Handy–Bessis bounds for the Cornell potential −0.5/r + 0.5r (three dimensions, ℓ = 3)

A particle in three dimensions has H = p² + V(r), with V = −0.5/r + 0.5r and ħ = 2m = 1. Its angular momentum is ℓ = 3. Bound the lowest level of this sector, E₀.

Bounds, including derived ones, are rounded outwards (lower ones down, upper ones up). Widths and widening factors come from the printed numbers.

The reduced radial function u obeys −u″ + Uu = Eu, with U = 12r⁻² − 0.5r⁻¹ + 0.5r, and vanishes at the origin like r⁴. The lowest state has no node, so μₜ = ∫rᵗ Gu dr, with G = r⁴, are the moments of a positive measure. For a test function Gh, (H − E)Gh = GR with
  R = −h″ − 8r⁻¹h′ + (0.5r − 0.5r⁻¹ − E)h.
At E = E₀, ∫GRu dr = 0. Taking h = rᵗ gives
  0.5μₜ₊₁ − Eμₜ − 0.5μₜ₋₁ − t(t + 7)μₜ₋₂ = 0
With μ₀ = 1, in terms of E and μ₁,
  μ₋₁ = −2E + μ₁
  μ₂ = 1 − 32E + 16μ₁ + 2Eμ₁
  μ₃ = 36 + 2E − 64E² + μ₁ + 32Eμ₁ + 4E²μ₁
  μ₄ = 1 + 40E + 4E² − 128E³ + 76μ₁ + 4Eμ₁ + 64E²μ₁ + 8E³μ₁
  μ₅ = 124 − 2812E + 16E² + 8E³ − 256E⁴ + 1409μ₁ + 360Eμ₁ + 12E²μ₁ + 128E³μ₁ + 16E⁴μ₁

Their Hankel matrix must be positive, also when weighted by r⁻¹. For instance,
  μ₂ − μ₁² = 1 − 32E + 16μ₁ + 2Eμ₁ − μ₁² ≥ 0
  μ₁μ₃ − μ₂² = −1 + 64E − 1024E² + 4μ₁ + 1022Eμ₁ + 64E²μ₁ − 255μ₁² − 32Eμ₁² ≥ 0
Where that fails, some h has R > 0, which the integral above forbids at E₀. At E = 2.85,
  h = r⁵ + 1000r⁴ − 30000r³ + 340000r² − 1738000r + 3410000
  h′ = 5r⁴ + 4000r³ − 90000r² + 680000r − 1738000
  h″ = 20r³ + 12000r² − 180000r + 680000
  R = 0.5r⁶ + 497.15r⁵ − 17850.5r⁴ + 254940r³ − 1867000r² + 7388300r − 14969500 + 12199000r⁻¹
R is positive for r > 0, with minimum 3400 at r ≈ 5.92. As h > 0 too, the local energy E + R/h exceeds E, and E₀ > 2.85 (Barta).
At E = 3.4,
  h = r⁷ + 100r⁶ − 5500r⁵ + 100000r⁴ − 830000r³ + 2840000r² + 300000r − 16820000
  h′ = 7r⁶ + 600r⁵ − 27500r⁴ + 400000r³ − 2490000r² + 5680000r + 300000
  h″ = 42r⁵ + 3000r⁴ − 110000r³ + 1200000r² − 4980000r + 5680000
  R = 0.5r⁸ + 46.6r⁷ − 3090.5r⁶ + 68552r⁵ − 760050r⁴ + 4522000r³ − 13491000r² + 14050000r + 5918000 + 6010000r⁻¹
R is positive for r > 0, with minimum 10000 at r ≈ 8.35. Here h changes sign at r ≈ 7.00. Kept only where h < 0, so that hR < 0, the test function is a trial state of energy below E, so E₀ < 3.4.
The table has the best bounds found as more moments are used, each with an exactly checked h. Diagonalization guides the search for E. The interval's width is relative to the first excitation energy in this sector, E₁ − E₀ ≈ 0.822.

moments up to | matrix size | E₀ | width | seconds
r² | 2 | none | — | 0.02
r⁴ | 3 | [2.28, 18.66] | 20 | 0.08
r⁶ | 4 | [2.91, 4.76] | 2.3 | 0.06
r⁸ | 5 | [3.021, 3.31] | 0.35 | 0.05
r¹⁰ | 6 | [3.043, 3.071] | 0.034 | 0.06
r¹² | 7 | [3.045, 3.0561] | 0.014 | 0.07
r¹⁴ | 8 | [3.0533, 3.05447] | 0.0014 | 0.08
r¹⁶ | 9 | [3.05397, 3.05439] | 5.1×10⁻⁴ | 0.1
r²⁰ | 11 | [3.054042, 3.0540568] | 1.8×10⁻⁵ | 0.1
r²⁴ | 13 | [3.05405374, 3.05405418] | 5.4×10⁻⁷ | 0.2
r²⁸ | 15 | [3.054053825, 3.054053838] | 1.6×10⁻⁸ | 0.3

With moments up to r¹⁰: leaving out the matrix weighted by r⁻¹ widens the interval to [3.043, 3.12], by a factor of 2.8. Any positive factor may multiply both the measure and the test function, which changes the recursion. With moments up to r¹⁰, and factors scaled to the diagonalized state's size:

factor | E₀ | width
exp(−0.4r) | [3.0511, 3.0557] | 0.0056
exp(−r) | [3.0532, 3.05419] | 0.0012
exp(−3r) | [3.015, 3.082] | 0.082

With the factor exp(−r),
  R = −h″ + (2 − 8r⁻¹)h′ + (0.5r − 1 + 7.5r⁻¹ − E)h
  0.5μₜ₊₁ − [1 + E]μₜ + 0.5(4t + 15)μₜ₋₁ − t(t + 7)μₜ₋₂ = 0
At E = 3.053,
  h = r⁷ − 36r⁶ + 488r⁵ − 2906r⁴ + 6090r³ − 770r² + 23690r + 27570
  h′ = 7r⁶ − 216r⁵ + 2440r⁴ − 11624r³ + 18270r² − 1540r + 23690
  h″ = 42r⁵ − 1080r⁴ + 9760r³ − 34872r² + 36540r − 1540
  R = 0.5r⁸ − 22.053r⁷ + 411.408r⁶ − 4230.864r⁵ + 26171.018r⁴ − 99390.77r³ + 225044.81r² − 273785.57r + 127173.79 + 17255r⁻¹
R is positive for r > 0, with minimum 1.8 at r ≈ 6.22. Also h > 0, so E₀ > 3.053.
At E = 3.06,
  h = r⁷ + 2000r⁶ − 43000r⁵ + 280000r⁴ − 270000r³ − 1300000r² − 5080000r − 5100000
  h′ = 7r⁶ + 12000r⁵ − 215000r⁴ + 1120000r³ − 810000r² − 2600000r − 5080000
  h″ = 42r⁵ + 60000r⁴ − 860000r³ + 3360000r² − 1620000r − 2600000
  R = 0.5r⁸ + 995.94r⁷ − 29598.5r⁶ + 353482r⁵ − 2180300r⁴ + 7366200r³ − 13227000r² + 11224800r − 4154000 + 2390000r⁻¹
R is positive for r > 0, with minimum 10000 at r ≈ 4.78. Here h changes sign at r ≈ 8.26, so E₀ < 3.06.

moments up to | E₀ with this factor | width | seconds
r² | ≥ 2.87 | — | 0.02
r⁴ | [2.94, 3.13] | 0.23 | 0.03
r⁶ | [3.038, 3.070] | 0.039 | 0.05
r⁸ | [3.0531, 3.0590] | 0.0072 | 0.04
r¹⁰ | [3.0532, 3.05419] | 0.0012 | 0.06
r¹² | [3.054031, 3.05414] | 1.3×10⁻⁴ | 0.07
r¹⁴ | [3.0540491, 3.0540573] | 1.0×10⁻⁵ | 0.08
r¹⁶ | [3.0540526, 3.05405402] | 1.7×10⁻⁶ | 0.09
r²⁰ | [3.054053823, 3.054053840] | 2.1×10⁻⁸ | 0.1

Together, these bounds put E₀ in [3.054053825, 3.054053838]. E₀ is concave in the coefficient of r⁻¹ in V, with slope ⟨r⁻¹⟩. The same method gives E₀ ≥ 3.00214356 at −0.7 and E₀ ≥ 3.10551572 at −0.3. The chords to E₀ ≤ 3.054053838 at −0.5 put ⟨r⁻¹⟩ in [0.2573, 0.2596], and diagonalization gives 0.2584.

Perturbation theory about the Coulomb potential −8/r, whose lowest state is r⁴ exp(−r), multiplies that state by 1 + h₁ + h₂ + …, with
  h₁ = (15r − 2r²)/16
  h₂ = (615r² − 164r³ + 12r⁴)/1536
Its partial sums, of the terms as rounded, compare with the best bounds on E₀ as follows.

order | energy term | sum | (sum − nearer bound)/(E₁ − E₀)
0 and 1 | 3.125 | 3.1250 | 0.086
2 | −45/256 ≈ −0.1758 | 2.9492 | −0.13
3 | 405/1024 ≈ 0.3955 | 3.3447 | 0.35
4 | ≈ −1.3541 | 1.9906 | −1.3
5 | ≈ 5.6231 | 7.6137 | 5.5
6 | ≈ −26.5476 | −18.9339 | −27

Let E* be the lowest level for ℓ = 4. With test functions r⁵ exp(−r) h,
  R = −h″ + (2 − 10r⁻¹)h′ + (0.5r − 1 + 9.5r⁻¹ − E)h
  0.5μₜ₊₁ − [1 + E]μₜ + 0.5(4t + 19)μₜ₋₁ − t(t + 9)μₜ₋₂ = 0
  μ₋₁ = (2 + 2E − μ₁)/19
  μ₂ = (−397 + 40E + 18μ₁ + 38Eμ₁)/19
  μ₃ = (42 − 714E + 80E² − 477μ₁ + 112Eμ₁ + 76E²μ₁)/19
At E = 3.5,
  h = r⁵ + 40r⁴ − 800r³ + 3000r² + 3700r + 7000
  h′ = 5r⁴ + 160r³ − 2400r² + 6000r + 3700
  h″ = 20r³ + 480r² − 4800r + 6000
  R = 0.5r⁶ + 15.5r⁵ − 560.5r⁴ + 5730r³ − 26130r² + 56150r − 54950 + 29500r⁻¹
R is positive for r > 0, with minimum 80 at r ≈ 4.13. Also h > 0, so E* > 3.5.
At E = 3.56,
  h = r⁵ − 30r⁴ + 300r³ − 950r² − 530r + 500
  h′ = 5r⁴ − 120r³ + 900r² − 1900r − 530
  h″ = 20r³ − 360r² + 1800r − 1900
  R = 0.5r⁶ − 19.56r⁵ + 306.3r⁴ − 2438r³ + 10277r² − 20958.2r + 12525 + 10050r⁻¹
R is positive for r > 0, with minimum 8.9 at r ≈ 5.96. Here h changes sign at r ≈ 0.526 and 9.57, so E* < 3.56.
Moments up to r²⁰ put E* in [3.540670115, 3.540670135], and E* − E₀ in [0.486616277, 0.486616310].